A quantum dot of 22 unit cubes in three layers

Layer 1:
· A B ·
C D E F
G H · ·
I J · ·

Layer 2:
· K · ·
L M N O
P Q R ·
S T U ·

Layer 3:
· · · ·
· · · ·
· · · ·
· · V ·

Layers are stacked along z, with x to the right and y up the page. Bound the lowest eigenvalue λ of the continuum −∇² in the union of A to V, with ψ = 0 on its surface. How much does λ rise when one cube is removed?

Bounds, including those on each rise, are rounded outwards (lower ones down, upper ones up). Gaps and rises come from the printed bounds.

Enlarging the dot lowers λ, so the enclosing 4×4×3 box gives λ ≥ π²(1/16 + 1/16 + 1/9) ≥ 2.330. The ball of the same volume 22, with a radius just under 1.7383, lies lower too (Faber–Krahn), so λ ≥ π²/1.7383² ≥ 3.266. Along a wall-to-wall chord of length ℓ, the kinetic energy is at least π²/ℓ² per unit probability. Summed over the axis-parallel chords through a point, 1/ℓ² is 1/16 + 1/16 + 1/4 = 3/8 in D and M; 1/16 + 1/9 + 1/4 = 61/144 in C, L, N, Q and T; 1/9 + 1/9 + 1/4 = 17/36 in P, S and U; 1/16 + 1/4 + 1/4 = 9/16 in A, E, H and J; 1/9 + 1/4 + 1/4 = 11/18 in G and I; 1/9 + 1/9 + 1 = 11/9 in R; and no less in B, F, K, O and V. So λ ≥ 3π²/8 ≥ 3.701.

A plane section, which costs at least its own lowest level (certified separately), can replace two of the chords. Each cube then pays for its section and for the chord normal to it.

normal | sections and their lower bounds | a cheapest cube | λ ≥
x | ADHJKMQT 3.08; CGILPS 3.56; BENRUV 8.44; FO 12.33 | D: 3.08 + π²/16 | 3.69
y | CDEFLMNO 3.08; IJSTUV 4.66; GHPQR 4.69; ABK 9.58 | D: 3.08 + π²/16 | 3.69
z | KLMNOPQRSTU 2.08; ABCDEFGHIJ 3.14; V 19.73 | K: 2.08 + π²/4 | 4.54

The inscribed 2×3×2 box CDGHIJLMPQST gives λ ≤ 11π²/18 ≤ 6.032. A better trial state mixes the normalized ground states of four boxes, each extended by zero: u₁ on CDGHIJLMPQST (2×3×2, level 6.032), u₂ on LMNPQRSTU (3×3×1, level 12.07), u₃ on ADHJKMQT (1×4×2, level 12.96) and u₄ on CDEFLMNO (4×1×2, level 12.96). Where they overlap, (∫uᵢuⱼ, ∫∇uᵢ·∇uⱼ) is (0.486, 2.27) for u₁u₂; (0.534, 2.97) for u₁u₃; (0.214, 0.899) for u₁u₄; (0.383, 1.61) for u₂u₃; (0.191, 0.801) for u₂u₄; (0.335, 1.25) for u₃u₄. These are rounded to the safe side, and ψ = 20u₁ + 2u₂ + u₃ + u₄ has ∫ψ² ≥ 477.766 and ∫|∇ψ|² ≤ 2835.504, so λ ≤ 5.935.

Hersch's method gives each shared face its own number p, and adds p∫ψ² over that face to the energy on one side and −p∫ψ² on the other, which changes nothing in total. Each cube then separates into intervals with these Robin coefficients at their ends (∞ at walls), and λ is at least the lowest cube's level. The table gives each interval's two coefficients and its ground state, with rounded constants and coordinates measured within the cube, and adds up the exact levels, each rounded down.

cube | x ends: ground state | y | z | level ≥
A | (∞, 1.3): sin(2.12x) | (−1.8, ∞): sinh(1.68(1−y)) | (∞, 0.6): sin(1.88z) | 4.49 − 2.82 + 3.53 = 5.20
B | (−1.3, ∞): sinh(0.978(1−x)) | (−2, ∞): sinh(1.92(1−y)) | (∞, ∞): sin(πz) | −0.96 − 3.67 + 9.86 = 5.23
C | (∞, −0.7): sin(0.921x) | (−0.3, ∞): sin(1.35(1−y)) | (∞, 0.1): sin(1.63z) | 0.84 + 1.82 + 2.66 = 5.32
D | (0.7, 1.4): cos(1.31x − 0.49) | (0.1, 1.8): sin(1.11(1−y) + 0.55) | (∞, −0.1): sin(1.50z) | 1.71 + 1.22 + 2.26 = 5.19
E | (−1.4, 2.6): sinh(1.34(1−x) + 0.57) | (∞, 2): sin(2.29y) | (∞, −0.2): sin(1.43z) | −1.80 + 5.23 + 2.05 = 5.48
F | (−2.6, ∞): sinh(2.57(1−x)) | (∞, ∞): sin(πy) | (∞, −0.2): sin(1.43z) | −6.61 + 9.86 + 2.05 = 5.30
G | (∞, −0.4): sin(1.26x) | (0.8, 0.3): cos(0.981y − 0.68) | (∞, 0.1): sin(1.63z) | 1.59 + 0.96 + 2.66 = 5.21
H | (0.4, ∞): sin(1.79(1−x)) | (0.7, −0.1): cos(0.663y − 0.81) | (∞, −0.4): sin(1.26z) | 3.20 + 0.43 + 1.59 = 5.22
I | (∞, −0.2): sin(1.43x) | (∞, −0.8): sin(0.759y) | (∞, 0.1): sin(1.63z) | 2.05 + 0.57 + 2.66 = 5.28
J | (0.2, ∞): sin(1.69(1−x)) | (∞, −0.7): sin(0.921y) | (∞, −0.4): sin(1.26z) | 2.85 + 0.84 + 1.59 = 5.28
K | (∞, ∞): sin(πx) | (−2.4, ∞): sinh(2.36(1−y)) | (−0.6, ∞): sin(1.05(1−z)) | 9.86 − 5.56 + 1.10 = 5.40
L | (∞, −0.6): sin(1.05x) | (−0.3, ∞): sin(1.35(1−y)) | (−0.1, ∞): sin(1.50(1−z)) | 1.10 + 1.82 + 2.26 = 5.18
M | (0.6, 1.3): cos(1.25x − 0.45) | (−0.1, 2.4): sin(1.06(1−y) + 0.42) | (0.1, ∞): sin(1.63(1−z)) | 1.56 + 1.12 + 2.66 = 5.34
N | (−1.3, 2.7): sinh(1.22(1−x) + 0.49) | (1, ∞): sin(2.03(1−y)) | (0.2, ∞): sin(1.69(1−z)) | −1.48 + 4.11 + 2.85 = 5.48
O | (−2.7, ∞): sinh(2.67(1−x)) | (∞, ∞): sin(πy) | (0.2, ∞): sin(1.69(1−z)) | −7.16 + 9.86 + 2.85 = 5.55
P | (∞, −0.2): sin(1.43x) | (0.7, 0.3): cos(0.945y − 0.64) | (−0.1, ∞): sin(1.50(1−z)) | 2.05 + 0.89 + 2.26 = 5.20
Q | (0.2, 1.9): sin(1.18(1−x) + 0.56) | (0.7, 0.1): cos(0.825y − 0.70) | (0.4, ∞): sin(1.79(1−z)) | 1.39 + 0.67 + 3.20 = 5.26
R | (−1.9, ∞): sinh(1.80(1−x)) | (0.2, −1): cosh(1.15y + 0.18) | (∞, ∞): sin(πz) | −3.24 − 1.33 + 9.86 = 5.29
S | (∞, −0.1): sin(1.50x) | (∞, −0.7): sin(0.921y) | (−0.1, ∞): sin(1.50(1−z)) | 2.26 + 0.84 + 2.26 = 5.36
T | (0.1, 1.9): sin(1.12(1−x) + 0.53) | (∞, −0.7): sin(0.921y) | (0.4, ∞): sin(1.79(1−z)) | 1.26 + 0.84 + 3.20 = 5.30
U | (−1.9, ∞): sinh(1.80(1−x)) | (∞, −0.2): sin(1.43y) | (∞, 3.8): sin(2.55z) | −3.24 + 2.05 + 6.50 = 5.31
V | (∞, ∞): sin(πx) | (∞, ∞): sin(πy) | (−3.8, ∞): sinh(3.80(1−z)) | 9.86 + 9.86 − 14.42 = 5.30

Hence λ ≥ 5.18, set by L, which beats the planes' 4.54. Subdividing tightens this. Each row below uses the optimal p on its grid for the lower bound, and Rayleigh–Ritz with piecewise triquadratic functions for the upper one. Graded parts grow as 1:3:5 from both ends.

parts per side | numbers p | functions | lower | upper | gap/upper | time
1 | 36 | 77 | 5.28 | 5.67 | 6.9% | 20 ms
2 equal | 408 | 971 | 5.39 | 5.60 | 3.8% | 90 ms
4 equal | 3744 | 9431 | 5.485 | 5.579 | 1.7% | 1.5 s
4 graded | 3744 | 9431 | 5.509 | 5.573 | 1.1% | 1.6 s
6 graded | 13176 | 33827 | 5.536 | 5.569 | 0.59% | 22 s

Removing a cube can only raise λ. The same method encloses the new level, here for seven of the cubes, favouring the well-occupied ones, beside the (uncertified) probability that each held before. Rises are measured from [5.536, 5.569].

removed | probability | lower | upper | rise
C | 4.7% | 6.40 | 6.53 | 14% to 18%
D | 9.1% | 6.620 | 6.698 | 18% to 21%
G | 11% | 7.27 | 7.54 | 30% to 37%
H | 14% | 8.14 | 8.44 | 46% to 53%
J | 3.6% | 6.07 | 6.20 | 8.9% to 12%
P | 12% | 7.34 | 7.63 | 31% to 38%
Q | 17% | 8.32 | 8.63 | 49% to 56%